Bounds on the spin states of an octahedral d⁶ complex

The cluster has seven orbitals and 10 electrons, with model parameters in eV:
- ion A: orbitals xz, yz, xy, z² and x²−y² at ε = −13.4, with z² and x²−y² raised by 0.5; U = 4, J = 0.6
- ligand L: orbitals z² and x²−y² at ε = 0; no interaction
Each atom has Σ εᵢnᵢ + U Σ nᵢ↑nᵢ↓, plus Kanamori's (U − 5J/2)nᵢnⱼ − 2J Sᵢ·Sⱼ + J(c†ᵢ↑c†ᵢ↓cⱼ↓cⱼ↑ + h.c.) for each pair of its orbitals. The hopping −t Σσ (c†ᵢσ cⱼσ + h.c.) has t = 2.04 for A(z²)–L(z²) and A(x²−y²)–L(x²−y²). Ligand orbitals are named after the d orbitals whose symmetry they share.

E(S) is this finite model's lowest energy with total spin S, measured from −42.2 eV, the rounded minimum without hopping. Which spin is lowest, and how much of the Hilbert space does a proof need?

Bounds are rounded outwards (lower ones down, upper ones up, after a tiny safety margin that can shift even round values). Unless stated otherwise, differences and percentages come from the printed numbers, and those marked ≤ are rounded up.

Write n(s) for an atom with n electrons and spin s. The atomic multiplets used below are
- A: 6(2) at −42.2; 6(1) at −40.066 and −37.734; 6(0) at −39.162 and −36.8; 7(3/2) at −38.2 and −37.7; 7(1/2) at −36.713, −36.4, −36 and −33.687; 8(1) at −32 and −31.5; 8(0) at −30.8
- L: 0 for any filling

Sort the states of spin S into classes by the multiplet on each atom. If a state's parts have lengths xₖ, then ⟨H⟩ ≥ Σ fₖxₖ² − 2Σ τₖₗxₖxₗ, where fₖ is class k's atomic energy and τₖₗ, for l < k, is the norm of the hopping between two classes. So this comparison matrix's lowest eigenvalue bounds E(S) from below. H also conserves the parity of the electron count in each of {A(z²), L(z²)}, {A(x²−y²), L(x²−y²)}, A(xz), A(yz) and A(xy), so each parity sector can have its own matrix, and E(S) is at least the least of their bounds. Numerically a lowest state lies in (even, even, even, even, even) for S = 0, (odd, even, odd, even, even) for S = 1 and (odd, odd, even, odd, odd) for S = 2. There the matrix has 17 classes for S = 0, 12 classes for S = 1 and three classes for S = 2, of which the table lists the main ones.

class | A L | f | τ to earlier rows, S = 0 | τ to earlier rows, S = 1 | τ to earlier rows, S = 2 | x² at the bound, S = 2 | true weight
1 | 6(2) 4(0) | 0 | no such state | no such state | – | 0.769 | 0.769
2 | 6(1) 4(0) | 2.134 | no such state | – | no such state | – | –
3 | 6(0) 4(0) | 3.038 | – | no such state | no such state | – | –
4 | 7(3/2) 3(1/2) | 4 | no such state | 2.16 to 2 | no such state | – | –
5 | 6(1) 4(0) | 4.466 | no such state | 0.933 to 4 | no such state | – | –
6 | 7(3/2) 3(1/2) | 4.5 | no such state | no such state | 2.88 to 1 | 0.220 | 0.220
7 | 6(0) 4(0) | 5.4 | – | no such state | no such state | – | –
8 | 7(1/2) 3(1/2) | 5.487 | 3.78 to 3, 1.07 to 7 | no such state | no such state | – | –
9 | 7(1/2) 3(1/2) | 5.8 | no such state | 2.02 to 2, 0.873 to 5 | no such state | – | –
10 | 7(1/2) 3(1/2) | 6.2 | no such state | 1.55 to 2, 0.563 to 5 | no such state | – | –
11 | 7(1/2) 3(1/2) | 8.513 | 0.103 to 3, 2.68 to 7 | no such state | no such state | – | –
12 | 8(1) 2(1) | 10.2 | 3.28 to 8, 1.31 to 11 | no such state | no such state | – | –
13 | 8(1) 2(0) | 10.7 | no such state | 2.88 to 4, 2.04 to 9, 1.47 to 10 | no such state | – | –
14 | 8(0) 2(0) | 11.4 | 2.68 to 8, 1.07 to 11 | no such state | no such state | – | –
the rest | … | … | … | … | … | 0.011 | 0.011

With their entries unrounded, the whole matrices' lowest eigenvalues are at least −1.0139, −1.0987 and −1.5440. Next, keep all states below a cut in f. Alone they give an upper bound. Keeping their coupling to the rest, whose own block is replaced by floors from its comparison matrix, gives a lower bound. For S = 2 the cuts keep 5, 5, 25, 25 and 35 of 35 states. The last row is a verified diagonalization, and the others took 0.5 s in all.

method | E(0) | E(1) | E(2)
classes by charge alone | ≥ −1.067 | ≥ −1.240 | ≥ −1.674
classes by multiplet | ≥ −1.014 | ≥ −1.443 | ≥ −1.544
classes by multiplet and parity | ≥ −1.014 | ≥ −1.099 | ≥ −1.544
cut at 1 eV | ≥ −1.014 | ≥ −1.099 | [−1.544, 0.001]
cut at 3 eV | ≥ −1.014 | [−1.099, 2.134] | [−1.544, 0.001]
cut at 6 eV | [−1.014, 0.209] | [−1.099, 0.065] | [−1.544, −1.408]
cut at 10 eV | [−0.936, 0.191] | [−0.802, −0.165] | [−1.544, −1.408]
cut at 16 eV | [−0.790, −0.670] | [−0.712, −0.680] | [−1.544, −1.543]
all states | [−0.7844, −0.7843] | [−0.7117, −0.7116] | [−1.5440, −1.5439]

For S = 2 the multiplet bound in the sector shown is tight to 10⁻⁶ eV before rounding. Finer classes needn't help: for S = 1, splitting the charge classes by multiplet lowers the bound. The ground state is a quintet, and the singlet is 759.5 to 759.7 meV higher. Given its upper bound, the rows down to classes by charge alone already exclude the other spins shown.

With every hopping scaled, the bound by multiplet and parity and a numerical eigenvector give these brackets.

factor | E(0) | E(1) | E(2) | width/|E(2)|
0.25 | [2.6884, 2.6924] | [1.8771, 1.8831] | [−0.11389, −0.11388] | ≤0.01%
0.5 | [1.771, 1.811] | [1.172, 1.234] | [−0.43729, −0.43728] | ≤0.01%
1.5 | [−4.411, −3.933] | [−3.956, −3.091] | [−3.01938, −3.01937] | ≤0.01%
2 | [−8.089, −7.369] | [−7.075, −5.693] | [−4.69147, −4.69146] | ≤0.01%